Weighted cluster bounds for the two-orbital Kanamori model on the two-leg ladder at n = 2

Spin-½ electrons move on an infinite one-dimensional lattice with sites A and B in each cell. Each site i also has a second orbital, labelled i′. Each cell's bonds, with the far end's cell offset in brackets, are of two types:
  α (legs): A–A(1), B–B(1)
  β (rungs): A–B
Each site has three bonds.

  H = Σ_bonds [−t T_ij − t′ T_i′j′] + Σ_sites [(U/2) q_i² + (U₂/2) q_i′² + U′ q_i q_i′ − J_H(2 S_i·S_i′ + (1/2) q_i q_i′ − P_ii′)],

with T_ij = Σ_σ (c†_iσ c_jσ + h.c.), q_i = n_i − 1, S_i the spin at i and P_ij = c†_i↑ c†_i↓ c_j↓ c_j↑ + h.c. Here t = 1, t′ = 1, U = 4, U₂ = 4, U′ = 2 and J_H = 1. There are n = 2 electrons per site, or 4 per cell, and e is the ground-state energy per site. How well do clusters of 2 to 4 sites bound e from below?

Bounds are rounded outwards (lower ones down, upper ones up), and levels are rounded down unless marked “about”. Unless stated otherwise, gaps and percentages come from the printed numbers.

Single bonds. Sharing each site's terms equally among its bonds writes H as a sum of two-site operators h.
  α, 2 per cell: h = −(T_12 + T_1′2′) + (2/3)(q_1² + q_1′² + q_2² + q_2′²) + 0.5(q_1 q_1′ + q_2 q_2′) − (2/3)(S_1·S_1′ + S_2·S_2′) + (1/3)(P_11′ + P_22′). With N = 0 to 8 electrons the lowest levels are 11/3, 1.5, 1.5 − (1/6)√145 ≥ −0.5070, −1.8125, −2.9524, −1.8125, 1.5 − (1/6)√145 ≥ −0.5070, 1.5 and 11/3.
  β, 1 per cell: the same h as α.
The minima add, so e ≥ [2 × (−2.9524) − 2.9524]/2 = −4.4286.

Upper bounds come from trial states. Uncorrelated sites, filled at random so as to minimize just the on-site terms, have energy −0.5. A Hartree–Fock state in a doubled cell (local spins up to 0.41 per orbital, hardly any net spin) gives e ≤ −1.5672. Matrix-product states of bond dimension 16, 40 and 100 give e ≤ −1.4177, −1.5571 and −1.6310. A gap is the distance from a lower bound to −1.6310, relative to the energy −0.5 + 1.6310 = 1.1310 gained over the uncorrelated sites.

Anderson's clusters. Averaging a ground state over the lattice's symmetries keeps its energy and gives equivalent terms equal means. All sites are equivalent. So if a cluster operator h has the same total coefficient, for each type of term, as one cell of H, then 2e = ⟨h⟩, which is at least the lowest level λ of h over all sectors of particle number and Sᶻ. Particle–hole symmetry makes a chemical potential unnecessary. A cluster's means refer to the lowest state of h, or to a mixture if there are several. The table gives the lower bound on e when each total is shared equally, and when the shares are optimized. Sites are named by position, so B1 is site B of cell 1.
row | sites | shape | bonds | largest sector | equal weights | optimized | gap | seconds
(a) | A0 B0 A1 | path | 1α 1β | 400 | −3.3918 | −2.9950 | 121% | 0.4
(b) | A0 B0 A1 B1 | 4-ring | 2α 2β | 4900 | −2.6586 | −2.6586 | 91% | 1
(c) | A0 A1 B1 A2 | star | 2α 1β | 4900 | −2.5964 | −2.1642 | 47% | 44
At equal size, optimized (c) beats (b) despite having fewer bonds.

Number the sites as listed, from 1. Row (a) has bonds α 13, β 12. In its certificate, h is the sum over rows of the coefficient times the average of the operators.
operators | equal share | mean at equal shares (uncertified) | optimized coefficient, rounded
q_i², total 4:
  q_1² | 1/3 | 0.36 | 2.94
  q_2² | 1/3 | 0.07 | −0.04
  q_3² | 1/3 | 0.34 | 1.1
q_i′², total 4:
  q_1′² | 1/3 | 0.36 | 2.94
  q_2′² | 1/3 | 0.07 | −0.04
  q_3′² | 1/3 | 0.34 | 1.1
q_i q_i′, total 3:
  q_1 q_1′ | 1/3 | −0.04 | 2.03
  q_2 q_2′ | 1/3 | −0.003 | −0.02
  q_3 q_3′ | 1/3 | −0.04 | 0.99
S_i·S_i′, total −4:
  S_1·S_1′ | 1/3 | 0.05 | −3.25
  S_2·S_2′ | 1/3 | 0.21 | 0.06
  S_3·S_3′ | 1/3 | 0.06 | −0.81
P_ii′, total 2:
  P_11′ | 1/3 | −0.02 | 1.42
  P_22′ | 1/3 | −0.002 | −0.02
  P_33′ | 1/3 | −0.02 | 0.6
The terms that leave no choice add −2 T_13 − 2 T_1′3′ − T_12 − T_1′2′.
With 0, 1, 2, … electrons the lowest levels are about 11.00, 4.88, −0.52, −3.42, −5.989, −5.989, −5.991, −5.989, −5.989, −3.42, −0.52, 4.88, 11.00. The proved minimum gives e ≥ −5.9908/2 = −2.9954. A separate certificate, not shown, has less rounded coefficients, and its own minimum over all particle numbers gives −2.9950. Equal weights let ⟨q_1′²⟩ exceed ⟨q_2′²⟩ by 0.29, and the optimum brings both to about 0.31.

Reweighting (a) gains 0.3968, or 23% of its gap at equal weights. By the unrounded bounds of separate runs, reweighting only q_i² with q_i′² gives 47% of that gain, only S_i·S_i′ gives 27%, only q_i q_i′ gives 4% and only P_ii′ gives 2%. Reweighting all but q_i² with q_i′² gives 31%, all but S_i·S_i′ gives 87%, all but q_i q_i′ gives 79% and all but P_ii′ gives 92%.

The gap 1.3640 of (a) splits among the terms of H by the difference of their uncertified means:
term | coefficient per site | mean in the bound | in the best trial state | part of the gap
T_ij on α bonds | −1 | 1.604 | 0.653 | 0.951
T_i′j′ on α bonds | −1 | 1.604 | 0.653 | 0.951
T_ij on β bonds | −0.5 | 0.775 | 0.621 | 0.077
T_i′j′ on β bonds | −0.5 | 0.775 | 0.622 | 0.077
q_i² | 2 | 0.306 | 0.161 | −0.290
q_i′² | 2 | 0.306 | 0.161 | −0.290
q_i q_i′ | 1.5 | −0.042 | −0.010 | 0.048
S_i·S_i′ | −2 | 0.075 | 0.164 | −0.178
P_ii′ | 1 | −0.023 | −0.005 | 0.018

Result: −2.1642 ≤ e ≤ −1.6310, a gap of 47%. The lower bound comes from row (c), by a separate certificate that is not shown. The best mean-field energy found, −1.5672, is too high by 0.0638 to 0.5970.